LiH³⁺ in a hard spheroid

Let r₁ and r₂ be the distances from z = −0.5 and z = 0.5 on the axis. An electron is kept to r₁ + r₂ < 1.5, with ψ = 0 on the boundary and H = −½∇² − 1/r₁ − 3/r₂, in atomic units. Enclose E, the lowest level with L_z = 1, in the 3D continuum.

Bounds are rounded outwards (lower ones down, upper ones up), as are the least and greatest ratios before they are added. Gaps come from the printed numbers.

Removing the wall and merging the charges gives E ≥ −2.

With ξ, η = (r₁ ± r₂) and ψ = (x + iy) f(ξ)g(η), 2r₁r₂(H − ε)ψ/ψ = α(ξ) + β(η), where
  αf = (1 − ξ²)f″ − 4ξf′ − (½εξ² + 4ξ)f,
  βg = (η² − 1)g″ + 4ηg′ + (½εη² − 2η)g.
For positive f and g that vanish at the wall, min α + min β ≥ 0 proves E ≥ ε, and max α + max β ≤ 0 proves E ≤ ε, since (H − ε)ψ/ψ then has one sign (Barta). Put ξ = 1 + ½t in f and η = 1 − 2t in g, with derivatives in t from now on. When a quotient's numerator and denominator are expanded in t^j(1 − t)^(n − j), it is a weighted mean of the ratios of their coefficients.

At ε = 19:
  αf = −(4t + t²)f″ − (8 + 4t)f′ − (13.5 + 11.5t + 2.375t²)f, and a finite α needs f″(1) = −(12/5)f′(1),
  f = (1 − t)(25 − 18t + 3t²) = 25 − 43t + 21t² − 3t³,
  α = (6.5 − 32.5t + 53.125t² + 8.25t³ − 7.125t⁴)/(25 − 18t + 3t²),
  with ratios 6.5/25 ≈ 0.260, −6.5/82 ≈ −0.079, −5.375/99 ≈ −0.054, 43/52 ≈ 0.827, 28.25/10 ≈ 2.825.
  βg = −(t − t²)g″ − (2 − 4t)g′ + (7.5 − 34t + 38t²)g,
  g = 2 + 5t − 4t² − 5t³ + 2t⁴ + t⁵,
  β = (5 + 13.5t − 104t² + 158.5t³ + 59t⁴ − 210.5t⁵ + 42t⁶ + 38t⁷)/(2 + 5t − 4t² − 5t³ + 2t⁴ + t⁵),
  with ratios 5/2 ≈ 2.500, 48.5/19 ≈ 2.553, 82/68 ≈ 1.206, 16/120 ≈ 0.133, 98/112 ≈ 0.875, 185/54 ≈ 3.426, 28/12 ≈ 2.333, 1.5/1 ≈ 1.500.
Since −0.08 + 0.13 > 0, E ≥ 19.

At ε = 24:
  αf = −(4t + t²)f″ − (8 + 4t)f′ − (16 + 14t + 3t²)f,
  f = (1 − t)(12 − 7t − t² + t³) = 12 − 19t + 6t² + 2t³ − t⁴,
  α = (−40 + 28t + 6t² − 9t³ − 11t⁴ − 3t⁵)/(12 − 7t − t² + t³),
  with ratios −40/12 ≈ −3.333, −172/53 ≈ −3.245, −282/91 ≈ −3.099, −223/76 ≈ −2.934, −99/31 ≈ −3.194, −29/5 ≈ −5.800.
  βg = −(t − t²)g″ − (2 − 4t)g′ + (10 − 44t + 48t²)g,
  g = 2 + 8t − 2t² − 16t³ + 2t⁴ + 12t⁵ − 5t⁶,
  β = (4 + 36t − 104t² − 16t³ + 324t⁴ − 46t⁵ − 752t⁶ + 796t⁷ − 240t⁸)/(2 + 8t − 2t² − 16t³ + 2t⁴ + 12t⁵ − 5t⁶),
  with ratios 4/2 ≈ 2.000, 68/24 ≈ 2.833, 260/110 ≈ 2.364, 340/252 ≈ 1.349, 224/312 ≈ 0.718, 494/212 ≈ 2.330, 202/77 ≈ 2.623, 30/14 ≈ 2.143, 2/1 ≈ 2.000.
Since −2.93 + 2.84 < 0, E ≤ 24.

Polynomials fitted to flatten α and β do better, and are checked exactly. Numerical solutions guide the fits and each ε. The ranges are taken at ε ≈ E, and gaps are relative to the rise 23.8 above the free level for charge 4.
degree | range of α | range of β | lower | upper | relative gap | seconds
2 | 11 | 4.1 | 16 | 43 | 1.1 | 0.1
3 | 1.1 | 2.4 | 19 | 31 | 0.50 | 0.2
4 | 0.20 | 0.59 | 21.1 | 22.6 | 0.063 | 0.2
6 | 8.6e-4 | 0.039 | 21.720 | 21.787 | 0.0028 | 0.1
8 | 2.3e-6 | 0.0015 | 21.7513 | 21.7540 | 1.1e-4 | 0.2
11 | 3.3e-11 | 6.1e-6 | 21.752642 | 21.752653 | 4.6e-7 | 0.2
15 | 4.6e-14 | 9.7e-10 | 21.7526471483 | 21.7526471499 | 6.7e-11 | 0.2
α and β approach the separation constants −1.680 and 1.680 (uncertified).

Scaling the wall and both foci together:
focus's z | lower | upper
0.35 | 49.1222 | 49.1223
0.45 | 27.8146 | 27.8147
0.5 | 21.7526 | 21.7527
0.7 | 9.4839 | 9.4840